Order of two Bloch levels at Γ in a hexagonal lattice with space group P3̄1m

A particle in the infinite continuum has H = −∇² + V, with

V = 0.05 C₁ + 0.05 C₂ + 0.05 C₃
C₁ = cos z
C₂ = [cos x + cos y + cos(x − y)] cos z
C₃ = cos(2x − y + z) + cos(x − 2y − z) + cos(x + y − z)

The coordinates are the phases bᵢ·r of the cell's reciprocal basis, so ∇² = ∂x² + ∂x∂y + ∂y² + 0.25∂z², with energies in units of ħ²b₁²/2m. Reciprocal vectors G = (h, j, l) have integer entries, and |G|² = h² + hj + j² + 0.25l².

At Bloch vector k = (0, 0, 0), sector A is even under (x, y, z) → (−x, −x + y, z), and odd under (−x + y, y, −z). Sector B is even under (−x, −x + y, z) and (−x + y, y, −z). Bound their lowest levels, E_A and E_B, and Δ = E_B − E_A.

Bounds and percentage ranges are rounded outwards (lower limits down, upper ones up), and each term in a sum's upper bound is rounded up. Percentages, and bounds on Δ for this V, come from the printed numbers.

Term by term, V ≥ v = −(0.05×1 + 0.05×3 + 0.05×3) = −0.35.

Sector A has symmetrized waves of kinetic energy 0.25, 1, 1.25, …, of which five are needed.

function | kinetic energy t | mean square
f₁ = sin z | 0.25 | 1/2
f₂ = sin 2z | 1 | 1/2
f₃ = [cos x + cos y + cos(x − y)] sin 2z | 2 | 3/4
f₄ = sin(2x − y) − sin(x − 2y) − sin(x + y) | 3 | 3/2
f₅ = sin(2x − y + 2z) − sin(x − 2y − 2z) − sin(x + y − 2z) | 4 | 3/2

C₁f₁ = (1/2) f₂
C₂f₁ = (1/2) f₃
C₃f₁ = −(1/2) f₄ + (1/2) f₅
Vf₁ = 0.025 f₂ + 0.025 f₃ − 0.025 f₄ + 0.025 f₅

So f₁ has energy θ = 0.25, and squared couplings (after normalization) w₂ = 0.025² = 0.000625, w₃ = 0.025²×(3/2) = 0.0009375, w₄ = 0.025²×3 = 0.001875 and w₅ = 0.025²×3 = 0.001875. W = V − v is nonnegative with mean 0.35 in f₁, so Cauchy–Schwarz gives W ≥ |Wf₁⟩⟨Wf₁|/⟨f₁, Wf₁⟩ (Aronszajn). This rank-one term lifts the lowest level of −∇² + v from −0.1 to at least E, for any E between that and the next level, 0.65, at which Σ w/(t + v − E) ≤ 0.35²/(E + 0.1) − 0.35. At E = 0.2464 the left side is 0.000625/0.4036 + 0.0009375/1.4036 + 0.001875/2.4036 + 0.001875/3.4036 ≤ 0.00155 + 0.00067 + 0.00079 + 0.00056 = 0.00357 and the right is at least 0.00363, so E_A ≥ 0.2464. V averages 0 in f₂, so f₁ + u f₂ has energy (0.25 + 0.05 u + u²)/(1 + u²), and u = −0.033 gives E_A ≤ 0.2492.

Sector B starts at t = 0, 0.25, 1, …, of which four are needed.

function | t | mean square
g₁ = 1 | 0 | 1
g₂ = cos z | 0.25 | 1/2
g₃ = [cos x + cos y + cos(x − y)] cos z | 1.25 | 3/4
g₄ = cos(2x − y + z) + cos(x − 2y − z) + cos(x + y − z) | 3.25 | 3/2

C₁g₁ = g₂
C₂g₁ = g₃
C₃g₁ = g₄
Vg₁ = 0.05 g₂ + 0.05 g₃ + 0.05 g₄

Here θ = 0, and w₂ = 0.05²/2 = 0.00125, w₃ = 0.05²×(3/4) = 0.001875 and w₄ = 0.05²×(3/2) = 0.00375. Now W has mean 0.35, and E = −0.11 lies between −0.35 and −0.1. The sum is 0.00125/0.01 + 0.001875/1.01 + 0.00375/3.01 ≤ 0.125 + 0.002 + 0.002 = 0.129, against 0.35²/0.24 − 0.35 ≥ 0.16, so E_B ≥ −0.11. V averages 0 in g₂, so g₁ + u g₂ has energy (0.05 u + 0.125 u²)/(1 + 0.5 u²), and u = −0.2 gives E_B ≤ 0.00.

So far −0.3592 ≤ Δ ≤ −0.2464, which already puts B lower. Now let P project on a sector's n functions of least kinetic energy, listed above or not. Ritz's upper bound ignores the rest. Schur's lower bound keeps the couplings to them, but lowers V to −0.35 among them. Aronszajn's lowers W = V + 0.35 ≥ 0 to WP(PWP)⁻¹PW, and also bounds the second level, which Temple's inequality needs.

sector | n | Ritz (upper) | Schur | Aronszajn | Temple | (upper − best lower)/splitting | time
A | 1 | 0.2500 | 0.2464 | 0.2464 | 0.2368 | 1.4% | 4 ms
A | 3 | 0.2492 | 0.2471 | 0.2471 | 0.2428 | 0.82% | 4 ms
A | 9 | 0.24795 | 0.24739 | 0.24739 | 0.24542 | 0.22% | 4 ms
A | 22 | 0.24744225 | 0.24744199 | 0.24744199 | 0.24743940 | 0.00010% | 5 ms
B | 1 | 0.00 | −0.12 | −0.11 | −0.83 | 43% | 4 ms
B | 4 | −0.0049 | −0.0084 | −0.0083 | −0.0273 | 1.3% | 3 ms
B | 11 | −0.007662 | −0.007681 | −0.007681 | −0.007920 | 0.0074% | 3 ms
B | 25 | −0.00767845 | −0.00767881 | −0.00767881 | −0.00768973 | 0.00014% | 4 ms

Hence −0.25512106 ≤ Δ ≤ −0.25512044, and B is lower. Among all the levels at this k (uncertified), E_A is band 2 and E_B is band 1.

First-order perturbation theory gives Δ = −0.25. Second order gives 0.25 − 0.000625/0.75 − 0.0009375/1.75 − 0.001875/2.75 − 0.001875/3.75 ≈ 0.247449134 for A, which is provably too high, by 0.0026% to 0.0029% of |Δ|. For B it gives 0 − 0.00125/0.25 − 0.001875/1.25 − 0.00375/3.25 ≈ −0.007653846, which is provably too high, by 0.0096% to 0.0098% of |Δ|.

By Hellmann–Feynman, ⟨C⟩ is a level's slope in that term's amplitude. Every term has mean 0 in f₁ and g₁. The means in the converged states are uncertified, and the last column is proved.

term | mean in state A | in state B | Δ without the term
C₁ | −0.03 | −0.20 | [−0.251, −0.250]
C₂ | −0.02 | −0.07 | [−0.255, −0.254]
C₃ | −0.05 | −0.05 | [−0.256, −0.255]